The scattering parameter of the finite-range potential r⁴(1 − r³) in the d wave, bounded by its Born series

In the continuum in three dimensions, H = −∇² + g v(r) (ħ = 1, mass ½), with v(r) = r⁴(1 − r³) for r < 1 and v = 0 beyond. At zero energy and ℓ = 2 the radial function R approaches r² − a/r³. How tightly do N Born terms confine a at g = 800 and g = −108, and what changes with ℓ = 3?

Bounds are rounded outwards (lower ones down, upper ones up), as is the limit on the eigenvalues x, but coefficients in formulas go to the nearest. Percentages, except shares of μ, come from the printed numbers.

Expand R/r² = Σ(−g)ⁿfₙ from the free solution f₀ = 1. Later orders are bounded and solve −fₙ₊₁″ − 6fₙ₊₁′/r = v fₙ with fₙ₊₁′(1) = −5fₙ₊₁(1). Then a = m₀g − m₁g² + m₂g³ − …, with mₙ = fₙ₊₁(1).

v f₀ = r⁴ − r⁷
f₁ = 1/90 − r⁶/66 + r⁹/126
m₀ = 3/770 ≈ 0.003896104
v f₁ = r⁴/90 − r⁷/90 − r¹⁰/66 + 16r¹³/693 − r¹⁶/126
f₂ = 113/1247400 − r⁶/5940 + r⁹/11340 + r¹²/13464 − 4r¹⁵/51975 + r¹⁸/52164
m₁ = 81/3010700 ≈ 0.00002690404
m₂ ≈ 1.965489×10⁻⁷, m₃ ≈ 1.449732×10⁻⁹, m₄ ≈ 1.071309×10⁻¹¹, m₅ ≈ 7.919677×10⁻¹⁴, m₆ ≈ 5.855100×10⁻¹⁶

These are moments of a positive measure μ on the eigenvalues x of the Birman–Schwinger kernel K = √v (−∇²)⁻¹ √v, and a = ∫ g dμ/(1 + gx). Here Tr K = 1/90 ≈ 0.011111 and Tr K² = 1/17325 ≈ 0.000057720, which exceeds each x², so 0 < x < 1/131. For g > −131, Jensen's inequality for dμ shows that (3g/770)/(1 + 27g/3910) is below a for repulsion and above it for attraction. For x dμ it gives a ≤ 3g/770 − (81g²/3010700)/(1 + 20359g/2786784). For (1 − 131x)dμ, whose mean is (m₁ − 131m₂)/(m₀ − 131m₁) ≈ 0.00311061, it gives a ≥ 0.000627288g/(1 + 0.00311061g) + 0.00326882g/(1 + g/131). With m₀m₂ − m₁² ≈ 4.1948×10⁻¹¹, m₀m₃ − m₁m₂ ≈ 3.6034×10⁻¹³ and m₁m₃ − m₂² ≈ 3.7216×10⁻¹⁶, the two-point Gauss rule sharpens the first formula to (3g/770 + 6.56488×10⁻⁶ g²)/(1 + 0.00859036g + 8.87205×10⁻⁶ g²). Decimals are shown rounded, while these formulas, the Born sums and the bounds use unrounded ones. The tables use such rules for N moments, fixing nodes at the ends of the range as needed (Radau, Lobatto), and gaps are relative to a as found by direct integration.

At g = 800 the series diverges, its radius being below m₀/m₁ ≈ 144.8:
N | Born sum | lower | upper | gap
1 | 3.117 | 0.438 | 3.12 | 493%
2 | −14.10 | 0.477 | 0.695 | 40%
3 | 86.53 | 0.511 | 0.602 | 17%
4 | −507.3 | 0.5400 | 0.581 | 7.5%
5 | 3003 | 0.5409 | 0.5453 | 0.81%
6 | −17760 | 0.543886 | 0.5451 | 0.22%
7 | 105000 | 0.543903 | 0.543995 | 0.017%
Direct integration (uncertified) gives 0.543978, so the upper bound has 90% of the slack at N = 4. The hard sphere's a ≤ 1 beats the upper bound up to N = 1.

At g = −108 the sector has no bound state, since 108 < 131:
N | Born sum | lower | upper | gap
1 | −0.4208 | −2.40 | −0.42 | 101%
2 | −0.7346 | −2.21 | −1.65 | 29%
3 | −0.9822 | −2.12 | −1.908 | 11%
4 | −1.179 | −2.042 | −1.9587 | 4.2%
5 | −1.337 | −1.9670 | −1.960335 | 0.34%
6 | −1.463 | −1.96083 | −1.9604261 | 0.021%
7 | −1.563 | −1.9604348 | −1.960427721 | 0.00036%
Direct integration (uncertified) gives −1.960427767, so the four-term sum misses by 40% and the Gauss rule by 0.088%.

With ℓ = 3, R approaches r³ − a/r⁴, R/r³ = Σ(−g)ⁿfₙ, f₀ = 1 and −fₙ₊₁″ − 8fₙ₊₁′/r = v fₙ with fₙ₊₁′(1) = −7fₙ₊₁(1):
v f₀ = r⁴ − r⁷
f₁ = 1/126 − r⁶/78 + r⁹/144
m₀ = 3/1456 ≈ 0.002060440
v f₁ = r⁴/126 − r⁷/126 − r¹⁰/78 + 37r¹³/1872 − r¹⁶/144
f₂ = 359/8255520 − r⁶/9828 + r⁹/18144 + r¹²/17784 − 37r¹⁵/617760 + r¹⁸/64800
m₁ = 459/53253200 ≈ 8.619200×10⁻⁶
m₂ ≈ 3.935276×10⁻⁸, m₃ ≈ 1.830239×10⁻¹⁰
Now Tr K = 1/126 ≈ 0.0079365 and Tr K² = 11/458640 ≈ 0.000023984, so 0 < x < 1/204. For g > −204, 0.000502881g/(1 + 0.00195694g) + 0.00155756g/(1 + g/204) ≤ a ≤ 3g/1456 − (459g²/53253200)/(1 + 0.00456571g). At g = 800 that is 0.409 ≤ a ≤ 0.463, around the integrated 0.4292, a gap of 13% instead of 17%. The Gauss rule (3g/1456 + 2.88210×10⁻⁶ g²)/(1 + 0.00558196g + 4.25118×10⁻⁶ g²) gives a ≥ 0.4266. Numerically, the largest x is 1/213.7 instead of 1/135.3, and its share of μ 87% instead of 92%.